Effective mass along ∇x from the ground state's density, in a hexagonal lattice with plane group p31m

In the infinite continuum, H = −∇² + (∇²√ρ)/√ρ has ground state √ρ, where

ρ = 1 − 0.25 C₁ + 0.2 C₂ − 0.15 C₃ + 0.15 C₄
C₁ = cos x + cos y + cos(x − y)
C₂ = cos(2x − y) + cos(x − 2y) + cos(x + y)
C₃ = sin(2x − y) − sin(x − 2y) − sin(x + y)
C₄ = sin(3x − 2y) + sin(3x − y) − sin(2x − 3y) − sin(2x + y) − sin(x − 3y) − sin(x + 2y)

The coordinates are the phases of the reciprocal basis vectors, in which ∇² = ∂x² + ∂x∂y + ∂y². For small k along ∇x the lowest band is φ|k|². Bound φ = m/m*, which is also a mean-field condensate's superfluid fraction at this density.

Bounds are rounded outwards (lower ones down, upper ones up). Percentages come from the printed numbers.

For periodic u, the state √ρ exp(iκ(x + u)) has energy κ²J, where J = ⟨ρ|∇(x + u)|²⟩ is a mean over the cell. The best u is exact to order κ², so φ = min J. Subdividing the cell proves 0.11 ≤ ρ ≤ 1.98, so φ ≥ 0.11. By Cauchy–Schwarz, any conserved current also gives a lower bound. A uniform one gives φ ≥ 1/⟨1/ρ⟩ ≥ 0.68. At fixed x, ρ averages to 1 − 0.25 cos x, so the best u(x) gives the harmonic mean of that, φ ≤ 0.97.

Any u has a residual r = ∇·ρ∇(x + u), and correcting it would lower J by exactly ⟨r (−∇·ρ∇)⁻¹ r⟩. Replacing ρ there by its extremes puts the minimum between J − R/0.11 and J − R/1.98, where R = ⟨r (−∇²)⁻¹ r⟩. These 37 waves are needed, with −∇²f = tf:

wave | t | mean square
f₁ = sin x | 1 | 1/2
f₂ = sin y + sin(x − y) | 1 | 1
f₃ = cos(2x − y) − cos(x + y) | 3 | 1
f₄ = sin(2x − y) + sin(x + y) | 3 | 1
f₅ = cos(3x − y) − cos(2x + y) | 7 | 1
f₆ = cos(3x − 2y) − cos(x + 2y) | 7 | 1
f₇ = cos(2x − 3y) − cos(x − 3y) | 7 | 1
f₈ = cos y − cos(x − y) | 1 | 1
f₉ = sin 2x | 4 | 1/2
f₁₀ = cos 2y − cos(2x − 2y) | 4 | 1
f₁₁ = sin 2y + sin(2x − 2y) | 4 | 1
f₁₂ = sin(3x − y) + sin(2x + y) | 7 | 1
f₁₃ = sin(3x − 2y) + sin(x + 2y) | 7 | 1
f₁₄ = sin(2x − 3y) − sin(x − 3y) | 7 | 1
f₁₅ = sin 3x | 9 | 1/2
f₁₆ = cos 3y − cos(3x − 3y) | 9 | 1
f₁₇ = sin 3y + sin(3x − 3y) | 9 | 1
f₁₈ = cos(4x − 2y) − cos(2x + 2y) | 12 | 1
f₁₉ = sin(4x − 2y) + sin(2x + 2y) | 12 | 1
f₂₀ = cos(4x − y) − cos(3x + y) | 13 | 1
f₂₁ = sin(4x − y) + sin(3x + y) | 13 | 1
f₂₂ = cos(4x − 3y) − cos(x + 3y) | 13 | 1
f₂₃ = sin(4x − 3y) + sin(x + 3y) | 13 | 1
f₂₄ = cos(3x − 4y) − cos(x − 4y) | 13 | 1
f₂₅ = sin(3x − 4y) − sin(x − 4y) | 13 | 1
f₂₆ = sin 4x | 16 | 1/2
f₂₇ = cos 4y − cos(4x − 4y) | 16 | 1
f₂₈ = sin 4y + sin(4x − 4y) | 16 | 1
f₂₉ = cos(5x − 2y) − cos(3x + 2y) | 19 | 1
f₃₀ = sin(5x − 2y) + sin(3x + 2y) | 19 | 1
f₃₁ = cos(5x − 3y) − cos(2x + 3y) | 19 | 1
f₃₂ = sin(5x − 3y) + sin(2x + 3y) | 19 | 1
f₃₃ = sin(5x − y) + sin(4x + y) | 21 | 1
f₃₄ = sin(5x − 4y) + sin(x + 4y) | 21 | 1
f₃₅ = sin 5x | 25 | 1/2
f₃₆ = sin(6x − 3y) + sin(3x + 3y) | 27 | 1
f₃₇ = sin(6x − 2y) + sin(4x + 2y) | 28 | 1

∇x·∇C₁ = −f₁ − 0.5 f₂, ∇x·∇C₂ = −1.5 f₄, ∇x·∇C₃ = 1.5 f₃ and ∇x·∇C₄ = 2.5 f₅ + 2 f₆ − 0.5 f₇. So u = 0 has r = 0.25 f₁ + 0.125 f₂ − 0.225 f₃ − 0.3 f₄ + 0.375 f₅ + 0.3 f₆ − 0.075 f₇ and R = 0.25²×(1/2)/1 + 0.125²×1/1 + 0.225²×1/3 + 0.3²×1/3 + 0.375²×1/7 + 0.3²×1/7 + 0.075²×1/7 ≈ 0.1275, giving −0.16 ≤ φ ≤ 0.94, which gains nothing from below. Next vary u in f₁, f₃, f₄ and f₅.

−∇·(C₁∇f₁) = (1/4) f₂ + (3/4) f₄ + f₉
−∇·(C₂∇f₁) = (1/4) f₂ + (1/2) f₁₁ + (5/4) f₁₂
−∇·(C₃∇f₁) = −(5/4) f₅ + (1/4) f₈ − (1/2) f₁₀
−∇·(C₄∇f₁) = −(3/4) f₃ + (1/4) f₇ + (1/2) f₁₀ − (3/4) f₁₆ − (3/2) f₁₈ − (7/4) f₂₀
−∇·(C₁∇f₃) = (9/4) f₅ + (9/4) f₆ − (3/4) f₈ − (3/2) f₁₀
−∇·(C₂∇f₃) = −(3/4) f₃ − (9/4) f₁₆ + 3 f₁₈
−∇·(C₃∇f₃) = (3/4) f₄ − (9/2) f₁₅ − (9/4) f₁₇ + 3 f₁₉
−∇·(C₄∇f₃) = −(3/2) f₁ − (3/4) f₂ + (3/4) f₁₃ − (3/4) f₁₄ − (9/4) f₂₁ − (9/4) f₂₅ − 6 f₂₆ − 3 f₂₈ + (15/4) f₃₀ + (15/4) f₃₂
−∇·(C₁∇f₄) = (3/2) f₁ + (3/4) f₂ + 3 f₉ + (3/2) f₁₁ + (9/4) f₁₂ + (9/4) f₁₃
−∇·(C₂∇f₄) = (3/4) f₄ + (9/2) f₁₅ + (9/4) f₁₇ + 3 f₁₉
−∇·(C₃∇f₄) = (3/4) f₃ − (9/4) f₁₆ − 3 f₁₈
−∇·(C₄∇f₄) = (3/4) f₆ + (3/4) f₇ + (3/4) f₈ − (9/4) f₂₀ + (9/4) f₂₄ − 3 f₂₇ − (15/4) f₂₉ − (15/4) f₃₁
−∇·(C₁∇f₅) = (9/4) f₃ + (13/4) f₆ + (9/2) f₁₈ + (19/4) f₂₀
−∇·(C₂∇f₅) = −(11/4) f₅ − 2 f₁₀ + (17/4) f₂₂ + (23/4) f₂₉
−∇·(C₃∇f₅) = −(5/2) f₁ + 2 f₁₁ + (11/4) f₁₂ − (17/4) f₂₃ − 10 f₂₆ + (23/4) f₃₀
−∇·(C₄∇f₅) = −(1/4) f₂ + (7/4) f₁₃ + (7/4) f₁₄ + 3 f₁₉ − 4 f₂₈ − (21/4) f₃₃ − (21/4) f₃₄ − (25/2) f₃₅ + (27/4) f₃₆ + 7 f₃₇

With coefficients c₁, c₃, c₄ and c₅, J = 1 − 0.25 c₁ + 0.45 c₃ + 0.6 c₄ − 0.75 c₅ + 0.5 c₁² − 0.225 c₁c₃ − 0.375 c₁c₄ + 0.375 c₁c₅ + 2.85 c₃² − 0.225 c₃c₄ − 1.125 c₃c₅ + 3.15 c₄² + 6.45 c₅². Near its minimum, u = 0.19 f₁ − 0.07 f₃ − 0.09 f₄ + 0.05 f₅ has J ≈ 0.919 and
r = −0.00825 f₁ + 0.1045 f₂ + 0.013875 f₃ + 0.01125 f₄ − 0.0225 f₅ + 0.311375 f₆ − 0.072 f₇ + 0.030375 f₈ − 0.02 f₉ + 0.01775 f₁₀ − 0.03775 f₁₁ − 0.0775 f₁₂ − 0.055875 f₁₃ − 0.021 f₁₄ + 0.12825 f₁₅ + 0.02025 f₁₆ + 0.064125 f₁₇ + 0.1815 f₁₈ + 0.078875 f₂₀ − 0.023625 f₂₁ − 0.0425 f₂₂ − 0.031875 f₂₃ + 0.030375 f₂₄ − 0.023625 f₂₅ − 0.138 f₂₆ − 0.0405 f₂₇ − 0.0015 f₂₈ − 0.108125 f₂₉ + 0.0825 f₃₀ − 0.050625 f₃₁ + 0.039375 f₃₂ + 0.039375 f₃₃ + 0.039375 f₃₄ + 0.09375 f₃₅ − 0.050625 f₃₆ − 0.0525 f₃₇.
Then R ≈ 0.0359 (its largest parts being 39% from f₆, 30% from f₂ and 7.6% from f₁₈), so 0.59 ≤ φ ≤ 0.91. The best u has the symmetry of ∇x·∇ρ, and all such waves up to a cutoff give:

symmetrized waves in u | J ≤ | φ ≥ | φ ≤ | width/(1 − φ) | time
14 with t ≤ 7 | 0.891 | 0.801 | 0.886 | 69% | 0.9 ms
34 with t ≤ 19 | 0.881 | 0.861 | 0.880 | 15% | 4 ms
78 with t ≤ 43 | 0.8773 | 0.8747 | 0.8771 | 1.9% | 1 ms
175 with t ≤ 97 | 0.87670 | 0.87635 | 0.87668 | 0.27% | 3 ms
376 with t ≤ 211 | 0.876623 | 0.876607 | 0.876622 | 0.012% | 13 ms

So 1.140742 ≤ m*/m ≤ 1.140763. Second order in ρ − 1 gives 1 − 0.1275, which is provably too low, by about 3.3% of 1 − φ.

Changing the modulation gives:

ρ | second order | certified φ
1 − 0.125 C₁ + 0.1 C₂ − 0.075 C₃ + 0.075 C₄ | 0.968 | [0.970, 0.971]
1 + 0.125 C₁ − 0.1 C₂ + 0.075 C₃ − 0.075 C₄ | 0.968 | [0.962, 0.963]
1 − 0.25 C₁ − 0.15 C₃ + 0.15 C₄ | 0.903 | [0.898, 0.899]
1 − 0.25 C₁ + 0.2 C₂ − 0.15 C₃ | 0.906 | [0.907, 0.908]